A screened interlayer exciton in a magnetic field

For layers 3 apart with screening length r₀ = 3, the attraction is modelled as v = ∫₀^∞ e^(−t) dt/√(r² + 9 + 9t²). In excitonic units the relative motion in the continuum plane has H = −½∇² + V, with V = −v + 0.00125r² for equal masses and zero pseudomomentum in a field B = 0.1. Enclose E, the lowest level with angular momentum m = 0.

Bounds are rounded outwards (lower ones down, upper ones up), and coefficients so as to lower each tangent and raise the parabola. Gaps and percentages come from the printed numbers.

Near 0, v ≈ 0.2515, and far out v ≈ 1/r − 13.5/r³. Since V ≥ −1/r, the Coulomb level with no nodes, n = 1/2, gives E ≥ −1²/(2·0.5²) = −2. V is convex in 1/r, so it lies above its tangent at r = 2, −0.1544 − 0.1213/r. Hence E ≥ −0.1544 − 0.1213²/(2·0.5²) ≥ −0.1839. V is concave in r², so it lies below the parabola −0.2286 + 0.005101r² that touches at r = 3.2. Its frequency is ω = √0.010202, so E ≤ −0.2286 + ω ≤ −0.1275.

The positive function ψ = (r + 10)^(13) exp(−1.3r) has
  Hψ/ψ = V − 0.845 + 17.55/(r + 10) − 78/(r + 10)².
Interval arithmetic shows that this exceeds −0.142 everywhere, so by Barta's theorem E does too.
Some values, each from the unrounded v:
r | r·v | V | tangent | parabola | Hψ/ψ
0.09 | 0.0226 | −0.251 | −1.50 | −0.229 | −0.123
0.3 | 0.0752 | −0.251 | −0.559 | −0.228 | −0.127
0.7 | 0.173 | −0.246 | −0.328 | −0.226 | −0.132
1 | 0.242 | −0.241 | −0.276 | −0.223 | −0.135
2 | 0.440 | −0.215 | −0.215 | −0.208 | −0.139
3 | 0.583 | −0.183 | −0.195 | −0.183 | −0.140
4 | 0.682 | −0.151 | −0.185 | −0.147 | −0.140
7 | 0.839 | −0.0586 | −0.172 | 0.0213 | −0.141
10 | 0.904 | 0.0346 | −0.167 | 0.282 | −0.128

Temple's E ≥ ⟨H⟩ − variance/(ρ − ⟨H⟩) needs a floor ρ under all but one level of m = 0. The tangent at r = 4.1, with n = 3/2, gives −0.0168 − 0.5358²/(2·1.5²) ≥ −0.0806. Counting nodes in a staircase below V gives ρ = 0.01. The trial φ = (1 + 0.5r)exp(−0.5r) has Hφ = (0.25 − 0.0625r)exp(−0.5r) + Vφ, so ⟨H⟩ ≈ 0.0417 − 0.1948 + 0.0167 = −0.1364, the first term being kinetic, with variance 7.92e-4. Subtracting 7.92e-4/0.146 gives E ≥ −0.1419.

Lehmann's and Ritz's bounds from (1 + αr)exp(−αr), with a geometric sequence of α chosen afresh in each row. The moments (uncertified) are Ritz's, and the variance is that of the mixture with the highest Temple bound. Gaps are relative to the last ⟨v⟩.
functions | first α | ratio | ⟨r⟩ | ⟨v⟩ | variance | lower | upper | gap/⟨v⟩ | seconds, given the α
1 | 0.5 | – | 3.11 | 0.195 | 7.9e-4 | −0.1419 | −0.1364 | 0.028 | 0.1
2 | 0.63 | 1.2 | 3.00 | 0.197 | 8.6e-5 | −0.13883 | −0.13825 | 0.0029 | 0.1
3 | 0.75 | 1.2 | 2.93 | 0.198 | 3.0e-5 | −0.13869 | −0.13856 | 6.6e-4 | 0.03
5 | 0.6 | 1.2 | 2.94 | 0.198 | 1.2e-6 | −0.1385947 | −0.1385896 | 2.6e-5 | 0.04
8 | 0.5 | 1.2 | 2.94 | 0.198 | 2.1e-8 | −0.138590452 | −0.138590363 | 4.5e-7 | 0.05

So −0.138590452 ≤ E ≤ −0.138590363. Half of the variance comes from r < 2.7 with one function, and from r < 9.5 with 8. Relative to ⟨v⟩, the earlier lower bounds fall short of the best upper one by 940% (Coulomb), 23% (tangent) and 1.7% (Barta).

Varying r₀:
r₀ | tangent | parabola | lower | upper
1.05 | −0.2264 | −0.1587 | −0.17327 | −0.17326
2.1 | −0.2019 | −0.1411 | −0.15353 | −0.15352
3 | −0.1839 | −0.1275 | −0.13860 | −0.13859
4.2 | −0.1641 | −0.1125 | −0.12204 | −0.12203
8.4 | −0.1199 | −0.0772 | −0.08388 | −0.08387